7 repelling beads joined by 10 springs

Classical beads a to g move in three dimensions. Each of the springs ab, ac, ad, bc, bd, be, cd, ce, cg, ef has the energy r²/2, and each of the 21 pairs of beads adds 1/r, r being their distance. Springs can cross. Enclose the lowest energy E₀.

Bounds are rounded outwards (lower ones down, upper ones up), the best c down, and energies in other dimensions up. Gaps come from the printed bounds.

For any w > 0, 1/r ≥ m(w) − wr²/2 with m = (3/2)w^(1/3), and equality at w = 1/r³. Giving each pair a weight w leaves Σ m(w) plus a quadratic form in the positions, with the matrix Ω = L − L(w), where L is the springs' graph Laplacian and L(w) that of the weights. So Ω ⪰ 0 proves E₀ ≥ Σ m(w).

Equal weights. The degrees are 3, 4, 5, 3, 3, 1, 1, and det(λ − L) = λ(λ − 4)(λ⁵ − 16λ⁴ + 91λ³ − 220λ² + 215λ − 70). Its lowest nonzero root, 0.6885, must cover the eigenvalue 7w of L(w), so w = 0.09835 (rounded down) and E₀ ≥ 14.54.

Paths. There are 10, 8, 3 pairs at graph distances D = 1, 2, 3. Try w = c/D³. By Cauchy–Schwarz a pair's r² is at most D times the sum of r² along a shortest path, so it loads each spring there by c/D², shared equally among such paths. The loads, divided by c, are
cg: 1 + 4/4 + 1/9 = 2.1111
ce: 1 + 3/4 + 2/9 = 1.9722
ef: 1 + 2/4 + 3/9 = 1.8333
be: 1 + 2/4 + 1/9 = 1.6111
ac cd: 1 + (3/2)/4 + (1/2)/9 = 1.4306
bc: 1 + 1/4 = 1.25
ab bd: 1 + (1/2)/4 + (1/2)/9 = 1.1806
ad: 1
Loads up to 1 keep Ω ⪰ 0, so c ≈ 0.4737. The unrounded c gives m ≈ 1.1693, 0.5846, 0.3898 and E₀ ≥ 17.53. Testing Ω directly allows c = 0.5755, for 18.71.

Free weights. E is convex in the Gram matrix of the beads, so its minimum in 6 dimensions is easy to find, and its unrounded distances give the best w, here rounded down.
pairs | D | r | w | m
ab bd | 1 | 1.051 | 0.862 | 1.42756
ac cd | 1 | 1.150 | 0.658 | 1.30467
ad | 1 | 0.963 | 1.12 | 1.55775
bc | 1 | 0.993 | 1.02 | 1.50993
be | 1 | 1.167 | 0.629 | 1.28521
ce | 1 | 1.362 | 0.395 | 1.10059
cg | 1 | 1.338 | 0.417 | 1.12065
ef | 1 | 1.240 | 0.524 | 1.20930
ae de | 2 | 2.052 | 0.115 | 0.72944
ag dg | 2 | 2.194 | 0.0946 | 0.68347
bf | 2 | 2.333 | 0.0787 | 0.64281
bg | 2 | 2.330 | 0.079 | 0.64363
cf | 2 | 2.574 | 0.0586 | 0.58263
eg | 2 | 2.350 | 0.077 | 0.63815
af df | 3 | 3.253 | 0.029 | 0.46085
fg | 3 | 3.334 | 0.0269 | 0.44944
Ω has the diagonal 0.121, 0.469, 1.793, 0.121, 1.145, 0.254, 0.211, and exact elimination finds only the positive pivots 0.121, 0.312, 0.395, 0.003, 0.02, 0.0008. So E₀ ≥ 19.9520. Weights of 14 digits (<0.01 s) give 19.960632, and with the best of 150 descents in 3D,
19.960632 ≤ E₀ ≤ 19.960633.

Relative to the upper bound, the gap is 27% with equal weights, 12% with paths, 6.3% with the best c and under 0.0001% with free weights. The relaxed optimum spans 3 dimensions (numerically), with Σx² = 8.33, 3.59, 0.464 along its principal axes. The best energies found in 1D (23.1352) and in 2D (20.1649) obey the same bound.